Is there a complete gap above band 1 of a square lattice with plane group p4mm?

An atom in the infinite continuum has H = −∇² + V with

V = −10 (cos 2x cos y + cos x cos 2y) − 8 cos 2x cos 2y.

Lengths are in units of a/2π and energies of (2πħ/a)²/2m, for a square of side a. Reciprocal vectors G = (h, j) have integer entries, and |G|² = h² + j². Bound Δ = min E₂(k) − max E₁(k), over the whole Brillouin zone of the primitive cell.

Bounds are rounded outwards (lower ones down, upper ones up), and squared distances are rounded up. Percentages and bounds on Δ come from the printed numbers, unless marked “before rounding” or “by slope”.

Term by term, V ≥ v = −(10×2 + 8×1) = −28. Treated as separate oscillators (uncertified), the wells give Δ ≈ 13.

well at (in units of π) | per primitive cell | V | curvatures κ | quanta √(2κ) | lowest level
(0, 0) | 1 | −28.0 | 82.0, 82.0 | 12.8, 12.8 | −15.2
(0.58, 0.58) | 4 | −10.5 | 24.7, 46.9 | 7.03, 9.69 | −2.1
(0, 1) | 2 | −8.0 | 2.00, 62.0 | 2.00, 11.1 | −1.5

Symmetry and time reversal leave 1/8 of the zone, a triangle with corners Γ = (0, 0), X = (1/2, 0) and M = (1/2, 1/2), where |k|² ≤ 1/2. Plane waves up to a cutoff give upper bounds. On the rest H(k) ≥ d(G) = (|G| − |k|max)² − 28. If every d exceeds −4.8, subtracting Σ V|G⟩⟨G|V/(d + 4.8) over them (Schur) gives a lower matrix, whose levels below −4.8 are lower bounds at every k. Where a coarse search puts the edges, the two matrices give:

G² up to | waves | least d | E₁ at M | E₂ at Γ
2 | 9 | (√4 − 0.707)² − 28 ≈ −26.3 | ≤ −4.1, no lower bound | ≤ −1.3, no lower bound
5 | 21 | (√8 − 0.707)² − 28 ≈ −23.5 | ≤ −9.5, no lower bound | ≤ −3.0, no lower bound
13 | 45 | (√16 − 0.707)² − 28 ≈ −17.2 | ≤ −13.7, no lower bound | ≤ −3.7, no lower bound
29 | 97 | (√32 − 0.707)² − 28 ≈ −3.5 | [−24.0, −15.7] | [−16.8, −4.2]
53 | 177 | (√58 − 0.707)² − 28 ≈ 19.7 | [−16.032, −16.001] | [−5.037, −4.953]
90 | 293 | (√97 − 0.707)² − 28 ≈ 55.6 | [−16.0145, −16.0141] | [−4.9920, −4.9911]

With 293 waves, the symmetry points and corners show that Δ ≤ −4.9 + 16.1 = 11.2:

k | levels for V = 0 | E₁ | E₂
Γ | 0, 1 (×4) | [−16.1, −16.0] | [−5.0, −4.9]
X | 1/4 (×2) | [−16.1, −16.0] | [−5.0, −4.9]
M | 1/2 (×4) | [−16.1, −16.0] | [−5.0, −4.9]

In between, use that H(k) − |k|² is affine in k. Cut the domain into six cells and freeze the lowest state of each centre. Its energy is at least E₁ and convex in k, so the corners prove E₁ ≤ −15.9:

corners | top Ritz value there
Γ, (1/4, 0), (1/4, 1/4) | −15.9, −16.0, −15.9
(1/4, 0), X, (1/4, 1/4) | −16.0, −15.9, −15.9
(1/4, 1/4), (3/8, 1/8), (1/2, 1/4) | −15.9, −16.0, −15.9
(1/4, 1/4), (1/2, 1/4), (3/8, 3/8) | −15.9, −15.9, −16.0
(3/8, 1/8), X, (1/2, 1/4) | −16.0, −15.9, −15.9
(3/8, 3/8), (1/2, 1/4), M | −16.0, −15.9, −15.9

For E₂, cut the domain afresh, and in each cell add to the lower matrix a large multiple of the projector on the centre's lowest state. That has rank one, so the least eigenvalue μ is still at most E₂. For any point c, μ − |k − c|² is concave in k, so its least value at the corners bounds the whole cell. With rounded entries this gives E₂ ≥ −5.2:

corners | μ there | c | squared distance to c | least difference
Γ, (1/4, 0), (1/4, 1/4) | −5.1, −5.1, −5.1 | (0.12, 0.12) | 0.1, 0.1, 0.1 | −5.2
(1/4, 0), (3/8, 1/8), (1/4, 1/4) | −5.1, −5.0, −5.1 | (0.25, 0.12) | 0.1, 0.1, 0.1 | −5.2
(1/4, 0), X, (3/8, 1/8) | −5.1, −5.1, −5.0 | (0.38, 0) | 0.1, 0.1, 0.1 | −5.2
(1/4, 1/4), X, (1/2, 1/4) | −5.1, −5.1, −5.1 | (0.38, 0.12) | 0.1, 0.1, 0.1 | −5.2
(1/4, 1/4), (1/2, 1/4), (3/8, 3/8) | −5.1, −5.1, −5.0 | (0.38, 0.25) | 0.1, 0.1, 0.1 | −5.2
(3/8, 3/8), (1/2, 1/4), M | −5.0, −5.1, −5.1 | (0.5, 0.38) | 0.1, 0.1, 0.1 | −5.2

Conversely, E₁ ≥ −16.0144 at Γ and E₂ ≤ −4.9911 there too, so Δ ≤ 11.0233. The slack is the distance to that, as a share of its size. Now bisect the worst cell repeatedly, each half keeping its parent's bound if that is better. Here the corner values and distances aren't rounded. For comparison, the last column uses only that √(E + 28) has slope at most 1 in k, with at least as many cells.

cells | max E₁ ≤ | min E₂ ≥ | Δ ≥ | slack | time | Δ ≥, by slope
1 + 1 | −15.87 | −5.26 | 10.61 | 3.7% | 60 ms | 4.8
6 + 6 | −15.97 | −5.06 | 10.91 | 1.0% | 0.4 s | 7.9
24 + 24 | −16.005 | −5.009 | 10.996 | 0.25% | 1.9 s | 9.4
100 + 100 | −16.0120 | −4.9962 | 11.0158 | 0.068% | 8.0 s | 10.2
100 + 400 | −16.0120 | −4.9931 | 11.0189 | 0.040% | 25 s | 10.6

So 11.0189 ≤ Δ ≤ 11.0233, and the gap is complete. Before rounding, the cutoff's uncertainty in the two levels behind the upper bound makes up 23% of this interval. The cells that could still hold the edges are too spread out to locate them. The oscillator estimate is about 1.2 times the gap.

The same proof at other depths gives:

V scaled by | max E₁ | min E₂ | Δ
0.25 | [−1.6, −1.5] | [−0.3, −0.2] | [1.2, 1.4]
0.5 | [−5.8, −5.7] | [−1.3, −1.2] | [4.4, 4.6]
0.75 | [−10.8, −10.7] | [−2.6, −2.5] | [8.1, 8.3]
1 | [−16.0144, −16.0120] | [−4.9931, −4.9911] | [11.0189, 11.0233]